Ten quantum particles joined as a zigzag strip of eight triangles: bounds from springs

Ten distinguishable particles of mass 1, except that numbers 4 and 7 have mass 4, move in the two-dimensional continuum at zero total momentum. They are bonded along 1–2, 1–3, 2–3, 2–4, 3–4, 3–5, 4–5, 4–6, 5–6, 5–7, 6–7, 6–8, 7–8, 7–9, 8–9, 8–10, 9–10, and H = Σpᵢ²/2mᵢ + Σ_bonds v(r), with ħ = 1. Bound the ground-state energy E for v = −1/r and v = r^(3/2).

Bounds are rounded outwards (lower ones down, upper ones up), and the constants in their formulas in the safe direction. Percentages come from the printed numbers.

If the kinetic energy is at least Σap², with each p conjugate to its bond, then E is at least the sum of the lowest levels e(a) of ap² + v. The naive split divides each particle's 1/2m equally among its bonds. Any springs kr²/2 on the bonds give a split that wastes nothing: if their ground state has ⟨r²⟩ = D on a bond, then a = kD²/2 and p = Σₗ⟨rₗ·r⟩pₗ/⟨r²⟩ (optimized Hall–Post). In the tables D, a and e are rounded down in turn, and sums count each bond of a row. For k = 1 the normal modes' z = ω² solve (z − 4)(4z⁴ − 44z³ + 146z² − 153z + 38)(4z⁴ − 52z³ + 238z² − 445z + 272) = 0, and are 0.358, 1.19, 1.28, 3.11, 3.57, 3.63, 4, 5.08, 5.78, so Σω = ΣD ≈ 15.04.
bonds | naive a | D | a
1–2, 9–10 | 1/4 + 1/6 = 5/12 | 1.095320 | 0.599862
1–3, 8–10 | 1/4 + 1/8 = 3/8 | 1.069390 | 0.571797
2–3, 8–9 | 1/6 + 1/8 = 7/24 | 0.960824 | 0.461591
2–4, 7–9 | 1/6 + 1/32 = 19/96 | 0.800736 | 0.320589
3–4, 7–8 | 1/8 + 1/32 = 5/32 | 0.714792 | 0.255463
3–5, 6–8 | 1/8 + 1/8 = 1/4 | 0.971591 | 0.471994
4–5, 6–7 | 1/32 + 1/8 = 5/32 | 0.702492 | 0.246747
4–6, 5–7 | 1/32 + 1/8 = 5/32 | 0.743306 | 0.276251
5–6 | 1/8 + 1/8 = 1/4 | 0.920703 | 0.423847

For v = −1/r, scaling gives e(a) = −1/a. The best springs obey k ∝ 1/D^(3/2), solved by iteration (0.1 s) and rounded.
bond | naive e | e at k = 1 | tuned k | D | a | e
1–2 (×2) | −2.400 | −1.668 | 0.21 | 2.1928 | 0.5048 | −1.981
1–3 (×2) | −2.667 | −1.749 | 0.23 | 2.0874 | 0.5010 | −1.997
2–3 (×2) | −3.429 | −2.167 | 0.37 | 1.5117 | 0.4227 | −2.366
2–4 (×2) | −5.053 | −3.120 | 0.55 | 1.1544 | 0.3664 | −2.730
3–4 (×2) | −6.400 | −3.915 | 0.77 | 0.9259 | 0.3300 | −3.031
3–5 (×2) | −4.000 | −2.119 | 0.48 | 1.2646 | 0.3838 | −2.606
4–5 (×2) | −6.400 | −4.053 | 1 | 0.7769 | 0.3017 | −3.315
4–6 (×2) | −6.400 | −3.620 | 0.93 | 0.8152 | 0.3090 | −3.237
5–6 | −4.000 | −2.360 | 0.63 | 1.0606 | 0.3543 | −2.823
Summing over bonds gives E ≥ −77.498 (naive), −47.182 (k = 1) and −45.349 (tuned k). Parabolas α + 4.53 kr²/2 that touch v lie above it, so envelope theory gives Σα + Σω ≤ −33.995 + 10.649 × √4.53, and E ≤ −11.329. A Gaussian with variances sD has ⟨H⟩ ≤ 2.6621/s − 19.470/√s, so E ≤ −35.599 at s = 0.0748. Write it as exp(−ρ²/4s). Any function of this hyperradius ρ sees at most −0.59158∇² − 79.105/ρ in 18 dimensions, the operator that reproduces those terms, so E ≤ −36.601.
Thus −45.349 ≤ E ≤ −36.601. Relative to the best upper bound, the three splits fall short by 112%, 29% and 24%, and the envelope misses by 69%. Tuning the springs closes 17% of the gap left at k = 1.

For v = r^(3/2), scaling gives e(a) ≥ 1.88446 a^(3/7). The best springs obey k ∝ 1/D^(1/4), solved by iteration (0.1 s) and rounded.
bond | naive e | e at k = 1 | tuned k | D | a | e
1–2 (×2) | 1.294 | 1.51379 | 0.89 | 1.155262 | 0.593910 | 1.50733
1–3 (×2) | 1.237 | 1.48302 | 0.89 | 1.127258 | 0.565466 | 1.47596
2–3 (×2) | 1.111 | 1.35299 | 0.92 | 0.998641 | 0.458750 | 1.34942
2–4 (×2) | 0.941 | 1.15731 | 0.96 | 0.822821 | 0.324976 | 1.16407
3–4 (×2) | 0.850 | 1.04998 | 0.99 | 0.730307 | 0.264007 | 1.06489
3–5 (×2) | 1.040 | 1.36598 | 0.92 | 0.999913 | 0.459919 | 1.35089
4–5 (×2) | 0.850 | 1.03448 | 1 | 0.711984 | 0.253460 | 1.04645
4–6 (×2) | 0.850 | 1.08578 | 0.99 | 0.753079 | 0.280728 | 1.09329
5–6 | 1.040 | 1.30442 | 0.93 | 0.941003 | 0.411751 | 1.28833
Summing over bonds gives E ≥ 17.386 (naive), 21.39108 (k = 1) and 21.39293 (tuned k). Parabolas α + 1.75 kr²/2 that touch v lie above it, so envelope theory gives Σα + Σω ≤ 3.218 + 14.557 × √1.75, and E ≤ 22.476. A Gaussian with variances sD has ⟨H⟩ ≤ 3.63907/s + 24.4909 s^(3/4), so E ≤ 21.416 at s = 0.396. Functions of its hyperradius see at most −0.808683∇² + 2.83160 ρ^(3/2) in 18 dimensions, so E ≤ 21.412.
Thus 21.39293 ≤ E ≤ 21.412. Relative to the best upper bound, the three splits fall short by 19%, 0.098% and 0.089%, and the envelope misses by 5.0%. Tuning the springs closes 9% of the gap left at k = 1.